Concavity in a coupling for the spin-3/2 XXZ model on a tetrahedron

The bonds ⟨ij⟩ are 1–2, 1–3, 1–4, 2–3, 2–4, 3–4. H = Σ J [Δ SᵢᶻSⱼᶻ − SᵢˣSⱼˣ − SᵢʸSⱼʸ], in the sector whose total Sᶻ is N below its maximum. Bound the lowest eigenvalue E(Δ) over the whole range given, and at its midpoint the ground-state mean O of dH/dΔ, which is Σ J SᵢᶻSⱼᶻ.
  (a) N = 6; J = 4; −1 ≤ Δ ≤ 3
  (b) N = 6; J = 4; 0 ≤ Δ ≤ 2
  (c) N = 6; J = 4; −3/2 ≤ Δ ≤ 1/2
  (d) N = 6; J = 4; 3 ≤ Δ ≤ 5

Bounds are rounded outwards (lower ones down, upper ones up). Percentages come from the rounded numbers as printed.

(a) Label each site by its number m of steps down from Sᶻ = 3/2, and write each coefficient as ψ times the root of the product of the binomial coefficients C(3, m). No off-diagonal element is positive, so by Perron–Frobenius some ground state is nonnegative and has every symmetry. Up to the site permutations (1 2 3 4) and (1 2), and flipping all spins, the amplitudes (with their weights) are ψ₁ on 3300 (6), ψ₂ on 3210 (216), ψ₃ on 3111 (216), ψ₄ on 2211 (486). The weight w counts the configurations that share an amplitude, times that product. H is symmetric for the squared norm Σ wψ², and ⟨H⟩ = Σ wψ(Hψ)/Σ wψ². On the amplitudes, H acts as
  (Hψ)₁ = −18Δψ₁ − 72ψ₂
  (Hψ)₂ = −2ψ₁ + (−20 − 10Δ)ψ₂ − 24ψ₃ − 18ψ₄
  (Hψ)₃ = −24ψ₂ − 6Δψ₃ − 36ψ₄
  (Hψ)₄ = −8ψ₂ − 16ψ₃ + (−32 − 2Δ)ψ₄

For any positive ψ, the lowest level is a weighted average of the entry-by-entry ratios Hψ/ψ, as the overlap of ψ with that nonnegative ground state shows. So the least ratio is a lower bound (Barta). Barta's bound at the two ends:
  at Δ = −1, ψ = (1, 1, 1, 1) gives Hψ = (−54, −54, −54, −54) and E ≥ −54
  at Δ = 3, ψ = (56, 20, 13, 9) gives Hψ = (−4464, −1586, −1038, −710) and E ≥ −1038/13 ≥ −79.85
A minimum of linear functions is concave, so in between E lies above the chord through these bounds: E ≥ −60.4625 − 6.4625Δ.

The trial state (9, 6, 5, 4) gives
  E ≤ [−23328 − 427680 − 311040 − 497664 + (−8748 − 77760 − 32400 − 15552)Δ]/(486 + 7776 + 5400 + 7776) = (−1259712 − 134460Δ)/21438,
so −66.925 ≤ E(1) ≤ −65.03. The midpoint's ground state is a trial state at both ends, so E(midpoint ± s) ≤ E(midpoint) ± sO. Thus (−79.85 + 65.03)/2 ≤ O ≤ (−65.03 + 54)/2, or −7.410 ≤ O ≤ −5.515. Numerically (uncertified) E(1) ≈ −65.046 and O ≈ −6.217, so the range is 30% of |O|.

(b) Now
  (Hψ)₁ = −18Δψ₁ − 72ψ₂
  (Hψ)₂ = −2ψ₁ + (−20 − 10Δ)ψ₂ − 24ψ₃ − 18ψ₄
  (Hψ)₃ = −24ψ₂ − 6Δψ₃ − 36ψ₄
  (Hψ)₄ = −8ψ₂ − 16ψ₃ + (−32 − 2Δ)ψ₄

Barta's bound at the two ends:
  at Δ = 0, ψ = (43, 35, 32, 29) gives Hψ = (−2520, −2076, −1884, −1720) and E ≥ −2076/35 ≥ −59.32
  at Δ = 2, ψ = (55, 27, 20, 15) gives Hψ = (−3924, −1940, −1428, −1076) and E ≥ −1940/27 ≥ −71.86
The chord gives E ≥ −59.32 − 6.27Δ.

The trial state (9, 6, 5, 4) gives
  E ≤ [−23328 − 427680 − 311040 − 497664 + (−8748 − 77760 − 32400 − 15552)Δ]/(486 + 7776 + 5400 + 7776) = (−1259712 − 134460Δ)/21438,
so −65.590 ≤ E(1) ≤ −65.03. The ends then give (−71.86 + 65.03) ≤ O ≤ (−65.03 + 59.32), or −6.830 ≤ O ≤ −5.710. Numerically E(1) ≈ −65.046 and O ≈ −6.217, so the range is 18% of |O|.

(c) Now
  (Hψ)₁ = −18Δψ₁ − 72ψ₂
  (Hψ)₂ = −2ψ₁ + (−20 − 10Δ)ψ₂ − 24ψ₃ − 18ψ₄
  (Hψ)₃ = −24ψ₂ − 6Δψ₃ − 36ψ₄
  (Hψ)₄ = −8ψ₂ − 16ψ₃ + (−32 − 2Δ)ψ₄

Barta's bound at the two ends:
  at Δ = −3/2, ψ = (40, 43, 45, 47) gives Hψ = (−2016, −2221, −2319, −2427) and E ≥ −2221/43 ≥ −51.66
  at Δ = 1/2, ψ = (60, 44, 38, 33) gives Hψ = (−3708, −2726, −2358, −2049) and E ≥ −683/11 ≥ −62.10
The chord gives E ≥ −59.49 − 5.22Δ.

The trial state (14, 13, 13, 12) gives
  E ≤ [−78624 − 2291328 − 2089152 − 4059072 + (−21168 − 365040 − 219024 − 139968)Δ]/(1176 + 36504 + 36504 + 69984) = (−8518176 − 745200Δ)/144168,
so −56.880 ≤ E(−1/2) ≤ −56.5. The ends then give (−62.1 + 56.5) ≤ O ≤ (−56.5 + 51.66), or −5.600 ≤ O ≤ −4.840. Numerically E(−1/2) ≈ −56.524 and O ≈ −5.193, so the range is 15% of |O|.

(d) Now
  (Hψ)₁ = −18Δψ₁ − 72ψ₂
  (Hψ)₂ = −2ψ₁ + (−20 − 10Δ)ψ₂ − 24ψ₃ − 18ψ₄
  (Hψ)₃ = −24ψ₂ − 6Δψ₃ − 36ψ₄
  (Hψ)₄ = −8ψ₂ − 16ψ₃ + (−32 − 2Δ)ψ₄

Barta's bound at the two ends:
  at Δ = 3, ψ = (56, 20, 13, 9) gives Hψ = (−4464, −1586, −1038, −710) and E ≥ −1038/13 ≥ −79.85
  at Δ = 5, ψ = (56, 9, 5, 3) gives Hψ = (−5688, −916, −474, −278) and E ≥ −916/9 ≥ −101.78
The chord gives E ≥ −46.955 − 10.965Δ.

The trial state (13, 3, 2, 1) gives
  E ≤ [−16848 − 98496 − 46656 − 42768 + (−18252 − 19440 − 5184 − 972)Δ]/(1014 + 1944 + 864 + 486) = (−204768 − 43848Δ)/4308,
so −90.815 ≤ E(4) ≤ −88.24. The ends then give (−101.78 + 88.24) ≤ O ≤ (−88.24 + 79.85), or −13.540 ≤ O ≤ −8.390. Numerically E(4) ≈ −88.607 and O ≈ −10.315, so the range is 50% of |O|.